Weighted clusters for a compass-type model on the rutile net, K = (−1, −1)

Spins 1/2 with Pauli matrices σ = (X, Y, Z) sit on the infinite rutile net (six- and three-coordinated sites). Its 3D cell has six sites (A1, A2, B1 to B4), and B1(−1,1,0) is B1 shifted by (−1,1,0) cells. Each cell's twelve bonds form two symmetry classes:
class 1, K₁ = −1: x-bonds A1–B2, A1–B4, A2–B1(−1,1,0), A2–B3 (making three-site paths)
class 2, K₂ = −1: y-bonds A1–B1, A1–B3, A2–B2(0,1,1), A2–B4(−1,0,1); z-bonds A1–B1(0,0,−1), A1–B3(0,0,−1), A2–B2(0,1,0), A2–B4(−1,0,0) (making one-dimensional strands)
H = Σ K σᵞᵢσᵞⱼ counts each bond once. Here γ is the bond's own axis. Bound the ground-state energy per site, e.

Bounds are rounded outwards (lower ones down, upper ones up). Gaps and percentages come from the printed numbers.

Let k₁, k₂ be the means of ⟨σᵞσᵞ⟩ over each class. Then e = −(2/3)k₁ − (4/3)k₂. A symmetry that permutes the bonds' axes permutes X, Y and Z with them, by a rotation that includes time reversal if the permutation is odd. A site's half of its bonds splits by axis into anticommuting sums, with norms (1, 1, 1) at A1 and (0.5, 0.5, 0.5) at B1. Their squares add, so e ≥ −(1/3)√(1² + 1² + 1²) − (2/3)√(0.5² + 0.5² + 0.5²) ≥ −1.1548.

Any state bounds e from above. These repeat a unit along the given cell vectors, perhaps with commuting or disjoint gates on top, so that interval arithmetic can evaluate them on the infinite lattice.
optimized unit | repeated by | e ≤
six unentangled spins | (1,0,0) (0,1,0) (0,0,1) | −0.6666
six spins with 12 commuting gates exp(−iθSᶻSᶻ), one a bond, in local axes | (1,0,0) (0,1,0) (0,0,1) | −0.8672
one 12-site cluster | (1,0,0) (0,1,0) (0,0,2) | −0.8413
one 12-site cluster joined by three 4-site gates | (1,0,0) (0,1,1) (0,1,−1) | −0.9033

For Anderson's cluster bound, spread one cell's total couplings, −4 for k₁ and −8 for k₂, over the matching terms in a cluster, to make an operator W. Averaged over its symmetry copies, ⟨W⟩ = 6e in the ground state, so e ≥ λ/6 for its lowest eigenvalue λ. The weights can be tuned, and other terms added with weights that cancel over equivalent places, since neither changes that average. These are six of 50 clusters tried with tuned weights, each the best trade-off of bound and simplicity in its size range, except V, picked as a weaker contrast:
I, A1 with one of its six neighbours and two further sites: A1, B2, A2(0,−1,0), A2(0,−1,−1)
II, a class-2 bond with five of its seven neighbours: A1, B1, B3, A1(0,0,1), B1(0,0,−1), B2, B4
III, a class-2 bond with its seven neighbours: A1, B1, B3, A1(0,0,1), B1(0,0,−1), A2(1,−1,0), B3(0,0,−1), B2, B4
IV, a class-2 bond with its seven neighbours and two further sites: A1, B1, B3, A1(0,0,1), B1(0,0,−1), A2(1,−1,0), B3(0,0,−1), A1(0,0,−1), B2, B4, A2(1,−1,−1)
V, A1 with four of its six neighbours and six further sites: A1, B1, B3, B1(0,0,−1), B3(0,0,−1), A1(0,0,1), A1(0,0,−1), A2, A2(0,0,−1), A2(1,−1,0), A2(1,−1,−1)
VI, A1 with its six neighbours and six further sites: A1, B2, B4, B1, B3, B1(0,0,−1), B3(0,0,−1), A1(0,0,1), A1(0,0,−1), A2, A2(0,0,−1), A2(1,−1,0), A2(1,−1,−1)

The table has certified lower bounds on e, with the number of free weights in brackets. The gap is from a row's best bound to the best trial state's energy, relative to that energy's magnitude, 0.9033.
cluster | sites | bonds by class | equal weights | tuned weights | added pair terms | added four-site terms | gap | seconds
I | 4 | 1+2 | −1.1548 | none free | none free | none free | 28% | <0.1
II | 7 | 2+5 | −1.3255 | −1.1339 (4) | −1.1339 (24) | −1.1339 (149) | 26% | 0.7
III | 9 | 3+6 | −1.2213 | −1.0944 (6) | −1.0569 (52) | not run | 17% | 3
IV | 11 | 4+8 | −1.2389 | −1.0587 (4) | −1.0543 (32) | not run | 17% | 7
V | 11 | 4+8 | −1.1267 | −1.1149 (1) | −1.1119 (13) | not run | 23% | 2
VI | 13 | 6+8 | −1.1462 | −1.0565 (2) | −1.0517 (18) | not run | 16% | 39
On VI, tuned weights close 37% of the gap from −1.1462 and added pair terms 2.0%. The 9 sites of III beat the 11 of V by 0.055.

Number the sites of IV from 1 to 11. Each row's terms share its weight evenly.
for | terms | equal weight | mean in a ground state of that W | tuned weight
k₁ | 1–9, 1–10 | −2 | 0.833 | −2.5
k₁ | 2–6, 5–11 | −2 | 0.677 | −1.5
k₂ | 1–2, 1–5 | −2 | 0.277 | −4.1
k₂ | 1–3, 1–7 | −2 | 0.307 | −2.6
k₂ | 2–4, 5–8 | −2 | 0.677 | −1.3
k₂ | 3–4, 7–8 | −2 | 0.947 | 0
Equal weights let k₂ be 0.277 on 1–2 but 0.947 on the equivalent 3–4. Tuning gives these two terms the weights −2.1 and 0, and both means become 0.510 in a mixture of the tuned W's lowest states. With these rounded weights, interval Cholesky factorization proves W ≥ −6.3526, so e ≥ −1.0588. The table's −1.0587 comes from a separate certificate, with the weights tuned to seven decimals.

That optimum still tells apart operators that the lattice makes equivalent. Added terms equalize the set below, the best of up to four tried, using one of the 28 further free weights.
added terms | mean beforehand | weight
Y₂Y₃, Z₅Z₇ | 0.579 | 1.23
Y₅Y₇, Z₂Z₃ | 0.364 | −1.23
The six earlier weights are now −2.52, −1.48, −4.57, −3.07, −0.81, 0.45. With this rounding, W ≥ −6.3264, so e ≥ −1.0544, a gain of 0.0044. The table's −1.0543 comes from a separate certificate, with all 32 free weights tuned to seven decimals.

The best lower bound is the table's entry for VI with added pair terms, whose certificate isn't printed. So −1.0517 ≤ e ≤ −0.9033, which is 0.2367 to 0.3851 below the unentangled state's −0.6666. Diagonalizing 12 sites with periods (1,0,0) (0,1,0) (0,0,2) gives an uncertified −0.9219.
uncertified mean | optimum of cluster VI | best trial state | difference × coefficient in e
k₁ | 0.5893 | 0.6031 | −0.0092
k₂ | 0.4941 | 0.3760 | 0.1575
The last column adds up to 0.1483, which differs from cluster VI's gap of 0.1484 owing to rounding.

Retuning cluster IV, without added terms, at other values of K₂ gives these bounds, beside its uncertified means:
K₂ | e ≥ | k₁ | k₂
−1.75 | −1.6200 | 0.35 | 0.59
−1.5 | −1.4248 | 0.41 | 0.58
−1.25 | −1.2364 | 0.48 | 0.55
−0.75 | −0.8992 | 0.69 | 0.44
−0.5 | −0.7709 | 0.84 | 0.32
0 | −0.6667 | 1.00 | 0.00
Used as a trial state at another K₂, the original ground state has energy e + ((4/3)k₂)(K₂ + 1), which can't be below that row's bound. Since e ≤ −0.9033, K₂ = −0.5 gives k₂ ≥ (−0.7709 + 0.9033)/(2/3) ≥ 0.198 and K₂ = −1.75 gives k₂ ≤ (−1.6200 + 0.9033)/(−1) ≤ 0.717.